A quantum Hall bilayer at total filling 4/5 of a Landau level that is 90% n = 1 and 10% n = 0, with bare Coulomb repulsion

Spin-polarized electrons, half in each of two infinite planes, are confined to a Landau level that is 90% n = 1 and 10% n = 0, at total filling ν = 4/5, with no tunnelling. Lengths are in magnetic lengths ℓ, and energies in e²/ℓ. The pair potential is v(r) = 1/r, with transform v̂(k) = 2π/k. The level's form factor is F = 1 − (9/20)x, with x = k². Between the layers it is v_o = v(√(r² + d²)), for separations d = 0.5, 1 and 4. We bound ε, the least interaction energy per particle less the uniform mean field, in this projected model.

Bounds are rounded outwards: lower ones and their terms down, and upper ones (the trial states' energies) up. Gaps and percentages come from the printed numbers.

A particle has on average aₘ ≥ 0 partners of relative angular momentum m in its own layer, and bₘ ≥ 0 in the other. The guiding centres Rⱼ have three nonnegative structure factors s = ⟨|Σⱼσⱼ exp(ik·Rⱼ)|²⟩/N, averaged over angles. In s₊, σ = 1 and the mean density's peak is removed; in s₋, σ = ±1 by layer; and in sₓ, σ flips the layer. With [f] = ∫s f exp(−x/2) dx, x = k² and Laguerre's Lₘ(x),

aₘ = 4/5 − 2(−1)ᵐ + ([Lₘ]₊ + [Lₘ]₋)/2, bₘ = 4/5 + ([Lₘ]₊ − [Lₘ]₋)/2, [Lₘ]ₓ = (−1)ᵐ(2 − bₘ).

The last relation holds because swapping a pair's labels is, by the statistics, swapping its positions. Likewise aₘ = 0 for even m. With U_± = F²(v̂ ± v̂_o)/(8π), ε = ε₀ + ([U₊]₊ + [U₋]₋)/2, where ε₀ = −½∫(U₊ + U₋) exp(−x/2) dx = −0.44336, rounded down. Since s ≥ 0, any W ≤ U has [W] ≤ [U], and any Y ≥ 0 has [Y] ≥ 0. A certificate is a W whose moment the constraints bound from below. Interval arithmetic proves each inequality for all x > 0.

d = 0.5.
W₊ = 0.0391L₀ + 0.00355L₁ + 0.03595L₂ + 0.0023L₃ = 0.0809 − 0.08235x + 0.04285x²/2 − 0.0023x³/6 ≤ U₊
W₋ = 0.0292L₀ + 0.00355L₁ + 0.02735L₂ + 0.0017L₃ = 0.0618 − 0.06335x + 0.03245x²/2 − 0.0017x³/6 ≤ U₋

x | 0.5 | 1 | 2.3 | 3.3 | 4 | 7 | 11.3 | 19.4
U₊ | 0.3615 | 0.1215 | 0.0003 | 0.0454 | 0.1094 | 0.5531 | 1.472 | 3.766
W₊ | 0.0450 | 0.0196 | 0.0002 | 0.0287 | 0.0698 | 0.4228 | 1.333 | 3.748
U₋ | 0.0632 | 0.0298 | 0.0001 | 0.0193 | 0.0506 | 0.3204 | 1.010 | 3.017
W₋ | 0.0341 | 0.0144 | −0.0015 | 0.0193 | 0.0499 | 0.3162 | 1.009 | 2.871

So [W₊]₊ + [W₋]₋ = 0.241 − 0.1618ν + 0.0099b₀ + 0.0071a₁ + 0.0086b₂ + 0.004a₃ + 0.0006b₃, and ε ≥ −0.44336 + 0.05578 = −0.38758.

d = 1.
W₊ = 0.0315L₀ + 0.0335L₂ + 0.0025L₃ = 0.0675 − 0.0745x + 0.041x²/2 − 0.0025x³/6 ≤ U₊
W₋ = 0.0275L₀ + 0.0325L₂ + 0.0025L₃ = 1/16 − 0.0725x + 0.04x²/2 − 0.0025x³/6 ≤ U₋

x | 0.5 | 1 | 2.5 | 3.1 | 4 | 7 | 11.6 | 15
U₊ | 0.3171 | 0.1034 | 0.0030 | 0.0260 | 0.0908 | 0.4678 | 1.351 | 2.179
W₊ | 0.0353 | 0.0131 | 0.0029 | 0.0211 | 0.0708 | 0.4076 | 1.311 | 2.156
U₋ | 0.1076 | 0.0478 | 0.0020 | 0.0183 | 0.0692 | 0.4058 | 1.264 | 2.090
W₋ | 0.0312 | 0.0096 | −0.0003 | 0.0175 | 0.0658 | 0.3921 | 1.262 | 2.069

So [W₊]₊ + [W₋]₋ = 0.24 − 0.135ν + 0.004b₀ + 0.001b₂ + 0.005a₃, and ε ≥ −0.4434 + 0.0660 = −0.3774.

d = 4.
W₊ = 0.0316L₀ + 0.0351L₂ + 0.00335L₃ = 0.07005 − 0.08025x + 0.04515x²/2 − 0.00335x³/6 ≤ U₊
W₋ = W₊ ≤ U₋

x | 0.5 | 1 | 2.3 | 2.8 | 4 | 7 | 10.9 | 15
U₊ | 0.2249 | 0.0770 | 0.0002 | 0.0101 | 0.0800 | 0.4368 | 1.155 | 2.134
W₊ | 0.0355 | 0.0118 | −0.0019 | 0.0101 | 0.0745 | 0.4230 | 1.154 | 2.061
U₋ | 0.1998 | 0.0742 | 0.0002 | 0.0101 | 0.0800 | 0.4368 | 1.155 | 2.134

So [W₊]₊ + [W₋]₋ = 0.2534 − 0.1401ν + 0.0067a₃, and ε ≥ −0.44336 + 0.07066 = −0.37270.

Upper bounds come from Hartree–Fock states. In a coherent one every electron is in the layers' even superposition, and in a staggered one each layer has its own shifted copy of the pattern.

State | d = 0.5 | d = 1 | d = 4
coherent uniform occupation | −0.3010 | −0.274 | −0.2209
coherent stripes | −0.3409 (period 5.4) | −0.312 (period 5.4) | −0.2510 (period 5.4)
coherent triangular Wigner crystal | −0.3497 (of holes) | −0.320 (of holes) | −0.2568 (of holes)
coherent triangular crystal of 2-particle bubbles | −0.3352 (of holes) | −0.308 (of holes) | −0.2483 (of holes)
staggered stripes | −0.3254 (period 7.1) | −0.320 (period 5.1) | −0.3188 (period 4.7)
staggered triangular Wigner crystal | −0.3302 | −0.329 | −0.3296
staggered square Wigner crystal | −0.3294 | −0.329 | −0.3301
staggered square crystal of 2-particle bubbles | −0.3316 | −0.327 | −0.3214

Optimized lower bounds follow, first from the pair constraints up to a given m, and last with one group of them left out.

Constraints | d = 0.5 | d = 1 | d = 4 | Time
s ≥ 0 alone | −0.4434 | −0.444 | −0.4434 | –
m ≤ 1 | −0.4434 | −0.444 | −0.4434 | 0.08 s
m ≤ 3 | −0.3875 | −0.377 | −0.3727 | 0.1 s
m ≤ 5 | −0.3827 | −0.374 | −0.3711 | 0.2 s
m ≤ 7 | −0.3819 | −0.373 | −0.3711 | 0.3 s
m ≤ 11 | −0.3817 | −0.372 | −0.3695 | 0.3 s
m ≤ 15 | −0.3817 | −0.372 | −0.3691 | 0.5 s
m ≤ 19 | −0.3817 | −0.372 | −0.3691 | 0.6 s
m ≤ 19 without the statistics' zeros | −0.3852 | −0.376 | −0.3722 | –
m ≤ 18 without aₘ ≥ 0 | −0.3817 | −0.372 | −0.3691 | –
m ≤ 19 without bₘ ≥ 0 | −0.3856 | −0.373 | −0.3691 | –
m ≤ 19 without sₓ ≥ 0 | −0.3817 | −0.372 | −0.3691 | –

With gaps relative to the best trial energy:
At d = 0.5, −0.3817 ≤ ε ≤ −0.3497 (9.2%).
At d = 1, −0.372 ≤ ε ≤ −0.329 (13%).
At d = 4, −0.3691 ≤ ε ≤ −0.3301 (12%).

The first amplitudes at the relaxations' optima are uncertified, and 0 means under 0.0005.

m | 0 | 1 | 2 | 3 | 4 | 5 | 6 | 7
pseudopotential Vₘ in a layer | 0.622 | 0.441 | 0.433 | 0.310 | 0.261 | 0.231 | 0.209 | 0.193
d = 0.5, Vₘ across | 0.515 | 0.405 | 0.361 | 0.298 | 0.256 | 0.228 | 0.207 | 0.191
d = 0.5, aₘ | 0 | 0.15 | 0 | 1.57 | 0 | 4.38 | 0 | 0.96
d = 0.5, bₘ | 0 | 2.76 | 0 | 0.58 | 0.93 | 0 | 0 | 0.01
d = 1, Vₘ across | 0.436 | 0.363 | 0.319 | 0.277 | 0.245 | 0.221 | 0.202 | 0.188
d = 1, aₘ | 0 | 0.58 | 0 | 0.19 | 0 | 5.11 | 0 | 1.59
d = 1, bₘ | 0.24 | 1.98 | 0 | 1.70 | 0.85 | 0 | 0 | 0
d = 4, Vₘ across | 0.211 | 0.198 | 0.186 | 0.176 | 0.168 | 0.160 | 0.153 | 0.147
d = 4, aₘ | 0 | 0.64 | 0 | 0.01 | 0 | 5.19 | 0 | 1.59
d = 4, bₘ | 0.47 | 1.55 | 0 | 1.79 | 0.89 | 0 | 0 | 1.06